The spin of six strongly repelling electrons on a seven-site cluster with 11 bonds

The seven sites have one orbital each, and the 11 bonds are 1–2–…–7, 1–3, 1–5, 1–6, 1–7 and 3–7. The Hamiltonian is H = −t Σ hᵢⱼ + U Σ nᵢ↑nᵢ↓, where hᵢⱼ = Σσ (c†ᵢσ cⱼσ + h.c.) hops along a bond. Here t = 1, so energies are in units of t.

This finite Hubbard model holds six electrons, and E(S) is its lowest energy with total spin S. Which spin does the ground state have at large U, and from which U on can that be proved?

Each U that suffices for the proof is rounded up, as are bounds marked ≤. Ratios come from the printed numbers.

The one-electron levels are −3.38393, −1, −0.74244, 0, 1.32791, 1.79846 and 2. The fully polarized state fills the lowest six, for an energy of −2.0000 at any U. There is one hole, and the product of the matrix elements −t is negative around the loop through sites 1, 2 and 3, so Nagaoka's sign condition fails. Let T be the hopping, P project on states with no doubly occupied site, and Q = 1 − P. At U = ∞ only PTP is left.

S | multiplets in P | in Q | lowest of T | lowest of PTP
0 | 35 | 455 | −10.2527 | −2.9487
1 | 63 | 525 | −9.5103 | −2.9302
2 | 35 | 105 | −7.1824 | −2.6986
3 | 7 | 0 | −2.0000 | −2.0000

The singlet wins at U = ∞, and since that state feels no repulsion, its energy E* ≈ −2.9487 is an upper bound at every U. For another spin, let γ be the height of PTP above E*, and κ the depth of T below E*, so that Q(H − E*)Q ≥ U − κ. With B = QTP, the Schur complement shows that this spin lies above E* once U > κ + ‖B(PTP − E*)⁻¹B†‖, and more crudely once U > κ + ‖B‖²/γ. For S = 1 the crude value is about 6.5616 + 21.86/0.0185. Keeping all of QHQ gives the exact U at which the spin passes E*. Each value is rounded up and verified (0.2 s in all), and covers every larger U. S = 3 has no states in Q, and stays above E*.

S | κ | γ | ‖B‖² | U that suffices: crude | with the resolvent | with all of QHQ
1 | 6.5616 | 0.0185 | 21.86 | 1189 | 1110 | 1102
2 | 4.2337 | 0.2501 | 15.14 | 64.8 | 62.1 | 56.7

So the ground state is a singlet for every U ≥ 1102. The crude test asks for 1.08 times that, and the resolvent for 1.01 times. The singlet's own energy is lower at finite U, and an upper bound found at one U holds for all smaller U. Using it in place of E* extends the proof a step at a time.

from U | E(0) ≤ | first other spin to reach it | proved down to U
1102 | −2.9673 | 1 | 550
550 | −2.9860 | 1 | 366
366 | −3.0048 | 1 | 274
274 | −3.0237 | 1 | 218
218 | −3.0430 | 1 | 181
181 | −3.0624 | 1 | 154
154 | −3.0823 | 1 | 134
134 | −3.1023 | 1 | 119

Together these prove S = 0 for all U ≥ 119, where we stop. Uncertified values of E(S) − E*, for the spins that depend on U, are:

U | S = 0 | S = 1 | S = 2
10 | −1.900 | −1.805 | −1.022
20 | −1.013 | −0.961 | −0.434
50 | −0.412 | −0.385 | −0.033
100 | −0.206 | −0.185 | 0.108
200 | −0.103 | −0.083 | 0.179
500 | −0.041 | −0.022 | 0.221
1000 | −0.021 | −0.002 | 0.236

Other electron numbers N < 7 go the same way. Near ties at U = ∞ are left undecided.

N | E* | other S | κ | γ | ‖B‖² | U with the resolvent | with all of QHQ
2 | −5.4961 (S = 0) | 1 | −1.1122 | 1.1122 | 0.00 | 0 | 0
3 | −5.7580 (S = 1/2) | 3/2 | −0.6316 | 0.6316 | 0.00 | 0 | 0
4 | −5.7391 (S = 1) | 0 | 3.0288 | 0.2547 | 21.36 | 55.9 | 49.3
4 | the same | 2 | −0.6127 | 0.6127 | 0.00 | 0 | 0
5 | −4.754 (S = 1/2 or 3/2, within 0.01) | – | – | – | – | – | –